The equation of state of the Hubbard model with exchange on the triangular tube

Spin-½ electrons move on an infinite one-dimensional lattice with sites A, B and C in each cell. Each cell's bonds, with the far end's cell offset in brackets, are of two types:
  α (legs): A–A(1), B–B(1), C–C(1), with t = 1, J = −0.4
  β (rungs): A–B, A–C, B–C, with t = 1.5, J = −0.9
Each site has four bonds.

  H = Σ_bonds [−t T_ij + J S_i·S_j] + Σ_sites U d_i,

with T_ij = Σ_σ (c†_iσ c_jσ + h.c.), n_i = n_i↑ + n_i↓, d_i = n_i↑ n_i↓ and S_i the spin at i. Here U = 3. Let e(n) be the ground-state energy per site at n electrons per site. What do bounds on it prove about the chemical potential, the charge gap at n = 1 and phase separation?

Bounds are rounded outwards (lower ones down, upper ones up), the lines' intercepts down and trial values Φ up. Percentages come from the printed numbers.

Lower bounds come from Anderson's argument. In a symmetry-averaged state equivalent terms have equal means, so one cell of H − μ Σ n_i has the same mean as any cluster operator h with the same total coefficient for each type of term. That mean is at least the lowest level of h over all particle numbers. All sites are equivalent. The coefficients are optimized on the sites A0 B0 C0 A1, and then on A0 B0 C0 A1 B1 C1 A2 B2, there with T_ij and S_i·S_j allowed on further pairs, in 8 s a point. Sites are named by position, so B1 is site B of cell 1. Upper bounds are from matrix-product states of bond dimension up to 56. The gap between the two is given relative to the energy that the upper bound gains over uncorrelated sites, filled at random so as to minimize just the on-site terms.

At n = 1, with sites numbered from 1 as listed, the coefficients on four sites, at μ = 1.56, round to
  h = −3 T_14 − 4.11(T_12 + T_13)/2 − 0.39 T_23 − 1.2 S_1·S_4 − 2.81(S_1·S_2 + S_1·S_3)/2 + 0.11 S_2·S_3 + 7.05 d_1 − 0.17(d_2 + d_3)/2 + 2.12 d_4 − 3.52 n_1 − 0.7(n_2 + n_3)/2 − 0.46 n_4.
With 0, 1, 2, … electrons the lowest levels are about 0.00, −6.48, −10.24, −10.696, −10.700, −10.701, −10.699, −6.89, −0.36. The proved minimum gives e ≥ [−10.7014 + 1.56 × 3]/3 ≥ −2.008. A separate certificate, not shown, has less rounded coefficients, and its own minimum over all particle numbers gives −2.006.

The table's other lower bounds, including all those on 8 sites, come from separate certificates that are not shown. Unless stated otherwise, what follows uses the better lower bound in each row. Each certificate holds at every density, as a line of slope μ below e(n).
n | lower bound, 4 sites | lower bound, 8 sites | upper bound | uncorrelated sites | gap | the better bound's line
1/6 | −0.834 | −0.813 | −0.773 | 0 | 5.2% | −0.067 − 4.481n
1/3 | −1.573 | −1.399 | −1.313 | 0 | 6.5% | −0.649 − 2.251n
2/3 | −2.259 | −1.627 | −1.565 | 0 | 4.0% | −1.594 − 0.05n
1 | −2.006 | −1.413 | −1.302 | 0 | 8.5% | −2.622 + 1.209n
4/3 | −0.979 | −0.628 | −0.507 | 1.000 | 8.0% | −5.292 + 3.498n
5/3 | 0.810 | 0.899 | 0.982 | 2.000 | 8.2% | −8.701 + 5.76n
11/6 | 1.905 | 1.910 | 1.941 | 2.500 | 5.5% | −10.077 + 6.538n
Exactly, e(0) = 0 and e(2) = 3.

Since e is convex, its slopes on either side of n lie between those of any chords to a lower and a higher density. The best chords give:
  n = 1/6: μ ≥ (−0.813 − 0)/(1/6) ≥ −4.88 and μ ≤ (−1.313 + 0.813)/(1/6) ≤ −3.00
  n = 1/3: μ ≥ (−1.399 + 0.773)/(1/6) ≥ −3.76 and μ ≤ (−1.565 + 1.399)/(1/3) ≤ −0.49
  n = 2/3: μ ≥ (−1.627 + 1.313)/(1/3) ≥ −0.95 and μ ≤ (−1.302 + 1.627)/(1/3) ≤ 0.98
  n = 1: μ ≥ (−1.413 + 1.565)/(1/3) ≥ 0.45 and μ ≤ (−0.507 + 1.413)/(1/3) ≤ 2.72
  n = 4/3: μ ≥ (−0.628 + 1.302)/(1/3) ≥ 2.02 and μ ≤ (0.982 + 0.628)/(1/3) ≤ 4.83
  n = 5/3: μ ≥ (0.899 + 0.507)/(1/3) ≥ 4.21 and μ ≤ (1.941 − 0.899)/(1/6) ≤ 6.26
  n = 11/6: μ ≥ (1.910 − 0.982)/(1/6) ≥ 5.56 and μ ≤ (3 − 1.910)/(1/6) ≤ 6.54
The charge gap at n = 1, the jump of the slope, is at most 2.72 − 0.45 = 2.27. Chords cannot show that it is positive.

If two densities coexist, e is linear between them. That rules out these pairs, and any that enclose them:
  0 and 1/3: mixed with weights 1/2 and 1/2, they have energy at least −0.700, but e(1/6) ≤ −0.773;
  1/6 and 2/3: mixed with weights 2/3 and 1/3, they have energy at least −1.085, but e(1/3) ≤ −1.313;
  1/3 and 1: mixed with weights 1/2 and 1/2, they have energy at least −1.406, but e(2/3) ≤ −1.565;
  2/3 and 4/3: mixed with weights 1/2 and 1/2, they have energy at least −1.128, but e(1) ≤ −1.302;
  1 and 5/3: mixed with weights 1/2 and 1/2, they have energy at least −0.257, but e(4/3) ≤ −0.507;
  4/3 and 11/6: mixed with weights 1/3 and 2/3, they have energy at least 1.064, but e(5/3) ≤ 0.982;
  5/3 and 2: mixed with weights 1/2 and 1/2, they have energy at least 1.949, but e(11/6) ≤ 1.941.

At a given μ the density minimizes e − μn. A line a + sn and a trial value Φ of e − μn then require a + (s − μ)n ≤ Φ.
  At μ = −2.5 the state with n = 1/3 reaches −0.479, so n ≥ (−0.479 + 0.067)/(−4.481 + 2.5) ≥ 0.20 and n ≤ (−0.479 + 1.594)/(−0.05 + 2.5) ≤ 0.46.
  At μ = 0 the state with n = 2/3 reaches −1.565, so n ≥ (−1.565 + 0.649)/(−2.251) ≥ 0.40 and n ≤ (−1.565 + 2.622)/1.209 ≤ 0.88.
  At μ = 2 the state with n = 1 reaches −3.302, so n ≥ (−3.302 + 2.622)/(1.209 − 2) ≥ 0.85 and n ≤ (−3.302 + 5.292)/(3.498 − 2) ≤ 1.33.
  At μ = 4.5 the state with n = 5/3 reaches −6.518, so n ≥ (−6.518 + 5.292)/(3.498 − 4.5) ≥ 1.22 and n ≤ (−6.518 + 8.701)/(5.76 − 4.5) ≤ 1.74.